Electrons at fillings 1/9, 1/3 and 1/2 of a Landau level that is 90% n = 1 and 10% n = 0, with Yukawa repulsion

Spin-polarized electrons on the infinite plane are confined to a Landau level that is 90% n = 1 and 10% n = 0, with ν particles per flux quantum. Lengths are in magnetic lengths ℓ, and energies in e²/ℓ. The pair potential is v(r) = exp(−0.6r)/r, with transform v̂(k) = 2π/√(k² + 0.36). The level's form factor is F = 1 − (9/20)x, with x = k². We bound ε, the least interaction energy per particle less the uniform mean field, in this projected model.

Bounds are rounded outwards: lower ones and their terms down, and upper ones (the trial states' energies) up. Gaps and percentages come from the printed numbers.

The guiding centres Rⱼ have a structure factor s = ⟨|Σⱼ exp(ik·Rⱼ)|²⟩/N ≥ 0, averaged over angles and without the mean density's peak. Write x = k² and [f] = ∫s f exp(−x/2) dx. A particle has on average aₘ = 2ν − 2(−1)ᵐ + [Lₘ] ≥ 0 partners of relative angular momentum m, with Laguerre's Lₘ(x). The statistics make aₘ = 0 for even m. With U = (1 − (9/20)x)² v̂/(4π), ε = ε₀ + [U]/2, where ε₀ = −½∫U exp(−x/2) dx = −0.265658, rounded down. Since s ≥ 0, any W ≤ U has [W] ≤ [U]. A certificate is a W whose moment the constraints bound from below. Interval arithmetic proves each inequality for all x > 0.

Those are the pair constraints. For three-fermion operators O, ⟨O†O + OO†⟩ ≥ 0 gives matrix conditions on the same unknowns. T2 is for a pair with odd m and a hole with angular momentum j about it, up to some m + j. Its diagonal is aₘ/4 + [ψ] ≥ 1, where ψ = 2(i!/(i + l)!) xˡ Lᵢ⁽ˡ⁾(x)² exp(−x/2), i = min(m, j) and l = |m − j|. T1 is for three particles, up to some total angular momentum, and starts with 3a₁ + a₃ ≥ 16 − 16/(3ν).

ν = 1/9.
W = 0.23L₀ + 0.104L₁ + 0.129L₂ + 0.039L₃ + 0.014L₄ + 0.005L₅ = 0.521 − 0.56x + 0.38x²/2 − 0.145x³/6 + 0.039x⁴/24 − 0.005x⁵/120 ≤ U

x | 0.5 | 1.1 | 2 | 4.9 | 7 | 12.9
U | 0.3238 | 0.1055 | 0.0033 | 0.3166 | 0.8519 | 3.170
W | 0.2856 | 0.1050 | −0.0077 | 0.3148 | 0.8232 | 3.152

So [W] = 0.45 − 1.042ν + 0.104a₁ + 0.039a₃ + 0.005a₅, and ε ≥ −0.265658 + 0.167111 = −0.098547.

ν = 1/3. Use T2 for m = 1 and j = 2, with ψ = x(2 − x)² exp(−x/2). The optimum with pair constraints alone violates it, with a₁/4 + [ψ] = 0.767.
W = 0.1025L₀ + 0.027625L₁ + 0.071L₂ + 0.0056L₃ + 0.0221ψ = 0.206725 − 0.186425x + 0.0878x²/2 − 0.0056x³/6 + 0.0221ψ ≤ U

x | 0.5 | 1 | 2.3 | 4 | 5.6 | 7 | 12.3
U | 0.3238 | 0.1297 | 0.0004 | 0.1533 | 0.4732 | 0.8519 | 2.890
W | 0.1437 | 0.0767 | 0.0003 | 0.1515 | 0.4731 | 0.8495 | 2.880

So [W] = 0.30265 − 0.41345ν + 0.0221a₁ + 0.0056a₃ + 0.0221(a₁/4 + [ψ] − 1), and ε ≥ −0.26566 + 0.08241 = −0.18325.

ν = 1/2. Use T2 for m = 1 and j = 2, with ψ = x(2 − x)² exp(−x/2). The optimum with pair constraints alone violates it, with a₁/4 + [ψ] = 0.756.
W = 0.127L₀ + 0.03775L₁ + 0.083L₂ + 0.012L₃ + 0.007ψ = 0.25975 − 0.23975x + 0.119x²/2 − 0.012x³/6 + 0.007ψ ≤ U

x | 0.5 | 1 | 2.1 | 4 | 7.5 | 10 | 15
U | 0.3238 | 0.1297 | 0.0010 | 0.1533 | 1.006 | 1.903 | 4.218
W | 0.1606 | 0.0817 | 0.0002 | 0.1399 | 1.002 | 1.842 | 3.311

So [W] = 0.13175 + 0.007(a₁/4 + [ψ] − 1) + 0.012(3a₁ + a₃ − 16/3), and ε ≥ −0.26566 + 0.06587 = −0.19979.

Upper bounds come from Hartree–Fock states. Uniform occupation gives νε₀, and each density wave adds its direct energy less its exchange. Laughlin's 1/p state has aₘ = 0 for m < p, so its energy is at most the largest that the constraints then allow. Each crystal starts as named and is iterated towards self-consistency, which changes its pattern where marked. One crystal that converged poorly is left out.

State | ν = 1/9 | ν = 1/3 | ν = 1/2
uniform occupation | −0.02951 | −0.0885 | −0.1328
stripes | −0.07308 (period 5.7) | −0.1459 (period 4.6) | −0.1781 (period 4.6)
triangular Wigner crystal | −0.08558 | −0.1562 | −0.1768
triangular crystal of 2-particle bubbles | −0.08087 (relaxed to a honeycomb) | −0.1422 | −0.1798
Laughlin fluid | −0.07012 (1/9) | −0.1221 (1/3) | –
triangular crystal of 3-particle bubbles | – | – | −0.1718
domains of Laughlin's 1/3 and 2/3 | – | – | −0.1236

Optimized lower bounds follow, first from the pair constraints up to a given m, and last with one group of them left out.

Constraints | ν = 1/9 | ν = 1/3 | ν = 1/2 | Time
s ≥ 0 alone | −0.26566 | −0.2657 | −0.2657 | –
m ≤ 1 | −0.26566 | −0.2657 | −0.2657 | 0.03 s
m ≤ 3 | −0.11835 | −0.1864 | −0.2101 | 0.06 s
m ≤ 5 | −0.09769 | −0.1864 | −0.2066 | 0.05 s
m ≤ 7 | −0.09105 | −0.1864 | −0.2066 | 0.07 s
m ≤ 11 | −0.08763 | −0.1848 | −0.2053 | 0.07 s
m ≤ 15 | −0.08726 | −0.1841 | −0.2051 | 0.2 s
m ≤ 19 | −0.08726 | −0.1841 | −0.2050 | 0.1 s
pairs and T1 to 15 | −0.08726 | −0.1841 | −0.1957 | 0.2 s
pairs and T2 to 4 | −0.08726 | −0.1811 | −0.2032 | 0.1 s
pairs and T2 to 10 | −0.08726 | −0.1724 | −0.1959 | 0.4 s
pairs and T1 to 15 and T2 to 16 | −0.08724 | −0.1711 | −0.1932 | 1.5 s
m ≤ 19 without the statistics' zeros | −0.08726 | −0.1858 | −0.2099 | –
m ≤ 19 without aₘ ≥ 0 | −0.15776 | −0.1848 | −0.2050 | –

With gaps relative to the best trial state's gain over uniform occupation:
At ν = 1/9, −0.08724 ≤ ε ≤ −0.08558 (3.0%); T1 and T2 close 1.2% of the gap that pairs leave.
At ν = 1/3, −0.1711 ≤ ε ≤ −0.1562 (22%); T1 and T2 close 47% of the gap that pairs leave.
At ν = 1/2, −0.1932 ≤ ε ≤ −0.1798 (29%); T1 and T2 close 47% of the gap that pairs leave.

The first amplitudes at the relaxations' optima are uncertified, and 0 means under 0.0005.

m | 1 | 3 | 5 | 7
pseudopotential Vₘ | 0.149 | 0.0708 | 0.0271 | 0.0136
ν = 1/9: aₘ with pair constraints | 0 | 0 | 0 | 0
with T1 and T2 | 0 | 0 | 0 | 0
in the best trial state | 0 | 0.0007 | 0.01 | 0.06
ν = 1/3: aₘ with pair constraints | 0.12 | 0 | 5.11 | 1.19
with T1 and T2 | 0.02 | 1.37 | 2.50 | 1.39
in the best trial state | 0.28 | 1.40 | 2.08 | 1.52
ν = 1/2: aₘ with pair constraints | 1.20 | 0.68 | 5.02 | 1.89
with T1 and T2 | 1.21 | 1.70 | 2.56 | 1.78
in the best trial state | 1.45 | 1.64 | 2.28 | 2.47